Magnetization curves of an Ising model on the fluorite lattice, with J₁, J₂ and J₃

The infinite fluorite lattice has sites (0,0,0) of type A and (1,1,−1), (1,1,1) of type B, repeated with periods (2,2,0), (2,0,2) and (0,2,2), with metric R² = x² + y² + z². Each site has a spin σ = ±1, and H = Σ J σᵢσⱼ, counting each pair once, with couplings labelled by symmetry class.

class | R² | example | pairs per site
1 | 3 | (0,0,0) to (1,1,1), A–B | 8/3
2 | 4 | (−1,1,1) to (1,1,1), B–B | 2
3 | 8 | (−1,−1,1) to (1,1,1), B–B | 4

Bound the least energy per site E₀ at each magnetization M from 0 to 1, for (J₁, J₂, J₃) = (10, 4, 3), (10, 3, 4) and (5, −3, 3).

With spatial averages M = ⟨σ⟩ and C = ⟨σᵢσⱼ⟩, the energy per site is E = (8/3)J₁C₁ + 2J₂C₂ + 4J₃C₃. An inequality that holds in every state of a small cluster can be averaged over all the cluster's symmetry images. That makes it a linear constraint on these moments in any configuration, periodic or not. Below, a, b, c, … are the values on a cluster's sites, in order, and brackets give the classes of their pairs. Coexisting domains of two structures attain the chord between their points (M, E). Kanamori's method proves a chord to be E₀ by writing E minus the chord as a sum of nonnegative terms. Overall M = (M_A + 2M_B)/3.

For (10, 4, 3), E = (80/3)C₁ + 8C₂ + 12C₃. A search of periodic cells suggests these structures, with moments (M_A, M_B, C₁, C₂, C₃):
I: σ = −1 only where x + y − z ≡ 0, 3, 5 mod 8 (6-site cell); (0, 0, −1/2, 0, 0); M = 0, E = −40/3
II: σ = −1 on type A and σ = +1 on type B; (−1, 1, −1, 1, 1); M = 1/3, E = −20/3
III: σ = −1 only at (1,1,1), (3,3,3), with periods (4,0,0), (0,4,0), (0,0,4) (12-site cell); (1, 1/2, 1/2, 0, 0); M = 2/3, E = 40/3
IV: σ = +1 everywhere; (1, 1, 1, 1, 1); M = 1, E = 140/3

On the centred tetrahedron a (−1,−1,−1), b (1,1,−1), c (0,0,0), d (1,−1,1), e (−1,1,1) [types BBABB; ac, bc, cd, ce in class 1; ab, ad, ae, bd, be, de in 3], ⟨(a+b+2c+d+e−1)²⟩ = 9 − 4M_A − 8M_B + 16C₁ + 12C₃ ≥ 1, as the sum is odd, so L₁ = 2 − M_A − 2M_B + 4C₁ + 3C₃ ≥ 0.
On the 5-site cluster a (0,0,0), b (−1,−1,1), c (1,−1,1), d (−1,1,1), e (1,1,1) [types ABBBB; ab, ac, ad, ae in 1; bc, bd, ce, de in 2; be, cd in 3], ⟨(2a+b+c+d+e−1)²⟩ = 9 − 4M_A − 8M_B + 16C₁ + 8C₂ + 4C₃ ≥ 1, so L₂ = 2 − M_A − 2M_B + 4C₁ + 2C₂ + C₃ ≥ 0.
Chord I–II is exact, as E − (20M − 40/3) = (8/3)L₁ + 4L₂ ≥ 0.
On (0,0,0), (1,1,1) [types AB; in class 1], L₃ = ⟨(1−a)(1−b)⟩ = 1 − M_A − M_B + C₁ ≥ 0.
On the sites of L₁, ⟨(a+b+c+d+e−2)²⟩ = 9 − 4M_A − 16M_B + 8C₁ + 12C₃ ≥ 1, so L₄ = 2 − M_A − 4M_B + 2C₁ + 3C₃ ≥ 0.
On the sites of L₂, ⟨(a+b+c+d+e−2)²⟩ = 9 − 4M_A − 16M_B + 8C₁ + 8C₂ + 4C₃ ≥ 1, so L₅ = 2 − M_A − 4M_B + 2C₁ + 2C₂ + C₃ ≥ 0.
Chord II–III is exact, as E − (60M − 80/3) = (40/3)L₃ + (8/3)L₄ + 4L₅ ≥ 0.
On (−1,−1,1), (1,1,1) [types BB; in class 3], L₆ = ⟨(1−a)(1−b)⟩ = 1 − 2M_B + C₃ ≥ 0.
On (−1,1,1), (1,1,1) [types BB; in class 2], L₇ = ⟨(1−a)(1−b)⟩ = 1 − 2M_B + C₂ ≥ 0.
Chord III–IV is exact, as E − (100M − 160/3) = (80/3)L₃ + 12L₆ + 8L₇ + (20/3)(1 − M_A) ≥ 0.

So in a field, with energy E − hM, M = 0 for 0 < h < 20, M = 1/3 for 20 < h < 60, M = 2/3 for 60 < h < 100 and M = 1 for h > 100. A linear program at fixed M also bounds E₀, starting from the range that the one-site moments leave each term alone (Fréchet's inequalities). The table gives its bound at the M of I, II and III as larger clusters are admitted, and the worst gap there, relative to the 40/3 by which I beats a random arrangement with the same M, which has E = 0.

M | 0 | 1/3 | 2/3 | gap
each term alone (Fréchet) | −140/3 | −20 | 40/3 | 250%
plus L on ≤ 5 sites | −40/3 | −20/3 | 40/3 | 0

For (10, 3, 4), E = (80/3)C₁ + 6C₂ + 16C₃. The candidates are:
I: M = 0, E = −40/3
V: σ = −1 only at (1,1,1), (1,3,1), with periods (2,0,2), (2,0,−2), (0,4,0) (6-site cell); (1, 0, 0, −1/3, −1/3); M = 1/3, E = −22/3
III: M = 2/3, E = 40/3
IV: M = 1, E = 146/3

On the sites of L₁, ⟨(a+b+c+d+e)²⟩ = 5 + 8C₁ + 12C₃ ≥ 1, so L₈ = 1 + 2C₁ + 3C₃ ≥ 0.
Chord I–V is exact, as E − (18M − 40/3) = 3L₁ + 3L₂ + (4/3)L₈ ≥ 0.
Chord V–III is exact, as E − (62M − 28) = 12L₃ + (13/3)L₄ + 3L₅ + (4/3)(1 − M_A) ≥ 0.
Chord III–IV is exact, as E − (106M − 172/3) = (80/3)L₃ + 16L₆ + 6L₇ + (26/3)(1 − M_A) ≥ 0.
So M = 0 for 0 < h < 18, M = 1/3 for 18 < h < 62, M = 2/3 for 62 < h < 106 and M = 1 for h > 106. At M = 0 the linear program's bound, with Fréchet's inequalities always kept, drops from −40/3 to −49/3 without L₁, −278/15 without L₂ and −224/15 without L₈. No other single L matters there.

For (5, −3, 3), E = (40/3)C₁ − 6C₂ + 12C₃. The candidates are:
VI: σ = −1 only at (1,1,1), (3,1,1), (3,3,1), (1,1,3), (3,1,3), (3,3,3), with periods (4,0,0), (0,4,0), (0,0,4) (12-site cell); (1, −1/2, −1/2, 1/3, 0); M = 0, E = −26/3
II: M = 1/3, E = −22/3
VII: σ = −1 only at (1,1,1), (1,3,1), with periods (4,0,0), (0,4,0), (0,0,4) (12-site cell); (1, 1/2, 1/2, 1/3, 0); M = 2/3, E = 14/3
IV: M = 1, E = 58/3

On (0,0,0), (−1,−1,1), (1,1,1) [types ABB; ab, ac in 1; bc in 3], (a+b+c)² ≥ 1 gives L₉ = 1 + 2C₁ + C₃ ≥ 0.
On a (1,1,−1), b (0,0,0), c (1,−1,1), d (−1,1,1), e (1,1,1) [types BABBB; ab, bc, bd, be in 1; ae, ce, de in 2; ac, ad, cd in 3], ⟨(a+b+c+d−e)²⟩ = 5 + 4C₁ − 6C₂ + 6C₃ ≥ 1, so L₁₀ = 2 + 2C₁ − 3C₂ + 3C₃ ≥ 0.
Chord VI–II is exact, as E − (4M − 26/3) = (4/3)L₁ + 2L₉ + 2L₁₀ ≥ 0.
On the tetrahedron a (1,1,−1), b (1,−1,1), c (−1,1,1), d (1,1,1) [types BBBB; ad, bd, cd in 2; ab, ac, bc in 3], ⟨(a+b+c−d−1)²⟩ = 5 − 4M_B − 6C₂ + 6C₃ ≥ 1, so L₁₁ = 2 − 2M_B − 3C₂ + 3C₃ ≥ 0.
Chord II–VII is exact, as E − (36M − 58/3) = (32/3)L₃ + (4/3)L₄ + 2L₆ + 2L₁₁ ≥ 0.
Chord VII–IV is exact, as E − (44M − 74/3) = (40/3)L₃ + 6L₆ + 2L₁₁ + (4/3)(1 − M_A) ≥ 0.
So M = 0 for 0 < h < 4, M = 1/3 for 4 < h < 36, M = 2/3 for 36 < h < 44 and M = 1 for h > 44.

The searches whose results were kept took 0.03 s, with candidate clusters and inequalities already listed.